Certified correlations of a spin-½ Heisenberg branched chain with six sites and two pendant spins per cell

Each cell n ∈ ℤ has spins aₙ, bₙ, cₙ, dₙ, fₙ and gₙ of length ½ (ħ = 1), and

H = Σₙ [−aₙ·bₙ − bₙ·cₙ − bₙ·dₙ − gₙ·bₙ₊₁ + 2 (dₙ·fₙ + fₙ·gₙ)].

Bound the mean of O = cₙ·dₙ, averaged over n, in every ground state, and then other correlations.

Bounds, including those on probabilities, are rounded outwards (lower ones down, upper ones up). Widths and probabilities come from the printed bounds.

The spectrum of O runs from −0.75 to 0.25. A matrix-product state of bond dimension χ = 16 has energy at most U = −2.86565 per cell. A ground state of H is a trial state for H + tΣₙO, so if that operator's energy is at least L(t), then t⟨O⟩ ≥ L(t) − U.

For t = 0.25, that operator is the sum of the translates of

K = −a₂·b₂ − b₁·c₁ − b₁·d₁ − g₁·b₂ + 2 d₁·f₁ + 2 f₁·g₁ + 0.25 c₁·d₁.

The sectors of K begin at −2.648 for total spin ½, −2.739 for 3/2, −2.824 for 5/2 and 0.0625 for 7/2. So ⟨O⟩ ≥ (−2.824 + 2.86565)/0.25 ≥ 0.166.

For t = −0.5, take

K = −a₂·b₂ − b₁·c₁ − b₁·d₁ − g₁·b₂ + 2 d₁·f₁ + 2 f₁·g₁ − 0.5 c₁·d₁.

The sectors of K begin at −2.687 for total spin ½, −2.828 for 3/2, −2.9653 for 5/2 and −0.125 for 7/2. So ⟨O⟩ ≤ (−2.966 + 2.86565)/(−0.5) ≤ 0.201.

Averaged over translations, any state's density matrix on the consecutive sites a₁, b₁, c₁, d₁, f₁, g₁, a₂, b₂, c₂, d₂, f₂ (written a₁…f₂) has equal marginals on its first and last five spins. Minimizing the energy over all such matrices, at round values of t picked with hindsight from the optimization below, gives:

t | L(t) | ⟨O⟩
−0.5 | −2.963 | ≤ 0.195
−0.2 | −2.9039 | ≤ 0.192
−0.1 | −2.8849 | ≤ 0.193
0.1 | −2.8481 | ≥ 0.175
0.2 | −2.8303 | ≥ 0.176
0.5 | −2.781 | ≥ 0.169

With t optimized for each side (in places only coarsely), and shown rounded, the interval closes as follows. Each row rests on separate certificates, which are not printed. Widths are fractions of the operator's spectral range.

best cluster tried of each length, by L(0) | L(0) | best t found (lower, upper) | ⟨O⟩ | width | time
b₁…b₂ | −2.8686 | 0.396, −0.46 | 0.168 to 0.200 | 3.2% | 0.4 s
a₁…b₂ | −2.8686 | 0.33, −0.42 | 0.168 to 0.199 | 3.1% | 0.3 s
b₁…d₂ | −2.86751 | 0.27, −0.327 | 0.171 to 0.196 | 2.5% | 0.2 s
a₁…d₂ | −2.86650 | 0.18, −0.21 | 0.175 to 0.193 | 1.8% | 0.5 s
a₁…f₂ | −2.86624 | 0.16, −0.20 | 0.177 to 0.192 | 1.5% | 7 s

Without any U, a₁…f₂ allows −0.75 to 0.25; with U = −1.99999 (χ = 1), −0.738 to 0.25; with U = −2.8652 (χ = 2), 0.174 to 0.194.

The same method bounds other means. The last two columns, from the density matrix that gives L(0) and from the trial state, are uncertified.

operator | spectral range | proved on a₁…f₂ | width | at L(0) | trial state
aₙ·bₙ | 1 | 0.2477 to 0.2495 | 0.18% | 0.2487 | 0.2488
bₙ·dₙ | 1 | 0.190 to 0.203 | 1.3% | 0.197 | 0.196
dₙ·fₙ | 1 | −0.509 to −0.479 | 3.0% | −0.494 | −0.494
cₙ·dₙ | 1 | 0.177 to 0.192 | 1.5% | 0.184 | 0.184
aₙ·cₙ | 1 | 0.2488 to 0.25 | 0.12% | 0.2500 | 0.2500
cₙ·fₙ | 1 | −0.131 to −0.104 | 2.7% | −0.118 | −0.118
bₙ·fₙ | 1 | −0.162 to −0.138 | 2.4% | −0.150 | −0.148
gₙ·dₙ₊₁ | 1 | 0.133 to 0.157 | 2.4% | 0.146 | 0.136
bₙ·aₙ₊₁ | 1 | 0.2412 to 0.2499 | 0.87% | 0.2481 | 0.2486

These averages over n have consequences. The spins dₙ and fₙ are entangled for at least some n, as −0.479 < −0.25, the limit for separable states, and form a singlet with mean probability 72.9 to 75.9%.